How many bosons? The ground state of the Bose–Hubbard model on a triangle

The bonds ⟨ij⟩ are 1–2, 1–3, 2–3. Any number N of bosons have H = −Σ t(bᵢ†bⱼ + bⱼ†bᵢ) + Σ U nᵢ(nᵢ − 1)/2 − μN. Enclose the lowest eigenvalue E₀ for
  (a) t = 1; U = 8; μ = 0
  (b) t = 2; U = 16; μ = 13

Bounds are rounded outwards (lower ones down, upper ones up). Percentages come from the rounded numbers as printed.

(a) For positive ψ and no positive off-diagonal element, the least ratio Hψ/ψ is a lower bound (Barta). For one boson, the hopping maps (1, 1, 1) to (−2, −2, −2), so it gives each boson at least −2. The energy is thus at least −2N plus 8 times the number of pairs that share a site when the bosons are spread evenly. For N = 0, 1, 2, … that is 0, −2, −4, −6, 0, 6, 12, and this convex bound rises from there. Within each sector below, H is written without −μN, and E(N) is its lowest level.

Take N = 3. Use the symmetric wavefunction ψ of the N positions, labelled by the sites' occupations. A hop from a site with n bosons then carries a factor n. No off-diagonal element is positive, so by Perron–Frobenius some ground state is nonnegative and has every symmetry. Up to the site permutations (1 2 3) and (1 2), the amplitudes (with their weights) are ψ₁ on 300 (3), ψ₂ on 210 (18), ψ₃ on 111 (6). The weight w counts the configurations that share an amplitude, times N!/Π nᵢ!. H is symmetric for the squared norm Σ wψ², and ⟨H⟩ = Σ wψ(Hψ)/Σ wψ². On the amplitudes, H acts as
  (Hψ)₁ = 24ψ₁ − 6ψ₂
  (Hψ)₂ = −ψ₁ + 5ψ₂ − 2ψ₃
  (Hψ)₃ = −6ψ₂
ψ = (3, 11, 36) gives Hψ = (6, −20, −66), with ratios of about 2, −1.82, −1.83. The least gives E(3) ≥ −11/6 ≥ −1.8334, and ⟨H⟩ = (54 − 3960 − 14256)/(27 + 2178 + 7776) = −2018/1109 ≤ −1.8196. With μ that is [−1.8334, −1.8196].

Take N = 2. The amplitudes (with their weights) are ψ₁ on 200 (3), ψ₂ on 110 (6). Now
  (Hψ)₁ = 8ψ₁ − 4ψ₂
  (Hψ)₂ = −2ψ₁ − 2ψ₂
ψ = (3, 8) gives Hψ = (−8, −22), with ratios of about −2.67, −2.75. The least gives E(2) ≥ −11/4 = −2.75, and ⟨H⟩ = (−72 − 1056)/(27 + 384) = −376/137 ≤ −2.7445. With μ that is [−2.75, −2.7445].

Every untreated N is above −2.7445 by the first list. Comparing the intervals, the ground state has N = 2.

Hence −2.75 ≤ E₀ ≤ −2.7445, a gap of 0.20% of the trial energy's depth below the vacuum (at 0). Numerically (uncertified) E₀ ≈ −2.74456, so the lower bound has 99% of the slack.

(b) For one boson, the hopping maps (1, 1, 1) to (−4, −4, −4), so it gives each boson at least −4. The energy is thus at least −17N plus 16 times the number of pairs that share a site when the bosons are spread evenly. For N = 0, 1, 2, … that is 0, −17, −34, −51, −52, −53, −54, −39, −24, −9, and this convex bound rises from there.

Take N = 6. Up to the site permutations (1 2 3) and (1 2), the amplitudes (with their weights) are ψ₁ on 600 (3), ψ₂ on 510 (36), ψ₃ on 420 (90), ψ₄ on 411 (90), ψ₅ on 330 (60), ψ₆ on 321 (360), ψ₇ on 222 (90). Now
  (Hψ)₁ = 240ψ₁ − 24ψ₂
  (Hψ)₂ = −2ψ₁ + 158ψ₂ − 10ψ₃ − 10ψ₄
  (Hψ)₃ = −4ψ₂ + 112ψ₃ − 4ψ₄ − 8ψ₅ − 8ψ₆
  (Hψ)₄ = −4ψ₂ − 4ψ₃ + 96ψ₄ − 16ψ₆
  (Hψ)₅ = −12ψ₃ + 96ψ₅ − 12ψ₆
  (Hψ)₆ = −2ψ₃ − 4ψ₄ − 2ψ₅ + 54ψ₆ − 6ψ₇
  (Hψ)₇ = −24ψ₆ + 48ψ₇
ψ = (1, 1, 3, 5, 5, 17, 40) gives Hψ = (216, 76, 136, 192, 240, 642, 1512), with ratios of about 216, 76, 45.33, 38.4, 48, 37.76, 37.8. The least gives E(6) ≥ 642/17 ≥ 37.7647, and ⟨H⟩ = (648 + 2736 + 36720 + 86400 + 72000 + 3929040 + 5443200)/(3 + 36 + 810 + 2250 + 1500 + 104040 + 144000) ≤ 37.8831. With μ that is [−40.2353, −40.1169].

Take N = 5. The amplitudes (with their weights) are ψ₁ on 500 (3), ψ₂ on 410 (30), ψ₃ on 320 (60), ψ₄ on 311 (60), ψ₅ on 221 (90). Now
  (Hψ)₁ = 160ψ₁ − 20ψ₂
  (Hψ)₂ = −2ψ₁ + 94ψ₂ − 8ψ₃ − 8ψ₄
  (Hψ)₃ = −4ψ₂ + 58ψ₃ − 4ψ₄ − 6ψ₅
  (Hψ)₄ = −4ψ₂ − 4ψ₃ + 48ψ₄ − 12ψ₅
  (Hψ)₅ = −4ψ₃ − 8ψ₄ + 24ψ₅
ψ = (1, 3, 7, 15, 32) gives Hψ = (100, 104, 142, 296, 620), with ratios of about 100, 34.67, 20.29, 19.73, 19.375. The least gives E(5) ≥ 155/8 = 19.375, and ⟨H⟩ = (300 + 9360 + 59640 + 266400 + 1785600)/(3 + 270 + 2940 + 13500 + 92160) ≤ 19.4842. With μ that is [−45.625, −45.5158].

Take N = 4. The amplitudes (with their weights) are ψ₁ on 400 (3), ψ₂ on 310 (24), ψ₃ on 220 (18), ψ₄ on 211 (36). Now
  (Hψ)₁ = 96ψ₁ − 16ψ₂
  (Hψ)₂ = −2ψ₁ + 46ψ₂ − 6ψ₃ − 6ψ₄
  (Hψ)₃ = −8ψ₂ + 32ψ₃ − 8ψ₄
  (Hψ)₄ = −4ψ₂ − 4ψ₃ + 8ψ₄
ψ = (1, 4, 7, 19) gives Hψ = (32, 26, 40, 108), with ratios of about 32, 6.5, 5.71, 5.68. The least gives E(4) ≥ 108/19 ≥ 5.6842, and ⟨H⟩ = (96 + 2496 + 5040 + 73872)/(3 + 384 + 882 + 12996) = 9056/1585 ≤ 5.7136. With μ that is [−46.3158, −46.2864].

Take N = 3. The amplitudes (with their weights) are ψ₁ on 300 (3), ψ₂ on 210 (18), ψ₃ on 111 (6). Now
  (Hψ)₁ = 48ψ₁ − 12ψ₂
  (Hψ)₂ = −2ψ₁ + 10ψ₂ − 4ψ₃
  (Hψ)₃ = −12ψ₂
ψ = (3, 11, 36) gives Hψ = (12, −40, −132), with ratios of about 4, −3.64, −3.67. The least gives E(3) ≥ −11/3 ≥ −3.6667, and ⟨H⟩ = (108 − 7920 − 28512)/(27 + 2178 + 7776) = −4036/1109 ≤ −3.6393. With μ that is [−42.6667, −42.6393].

Every untreated N is above −46.2864 by the first list. Comparing the intervals, the ground state has N = 4.

Hence −46.3158 ≤ E₀ ≤ −46.2864, a gap of 0.064% of the trial energy's depth below the vacuum (at 0). Numerically E₀ ≈ −46.2887, so the lower bound has 92% of the slack.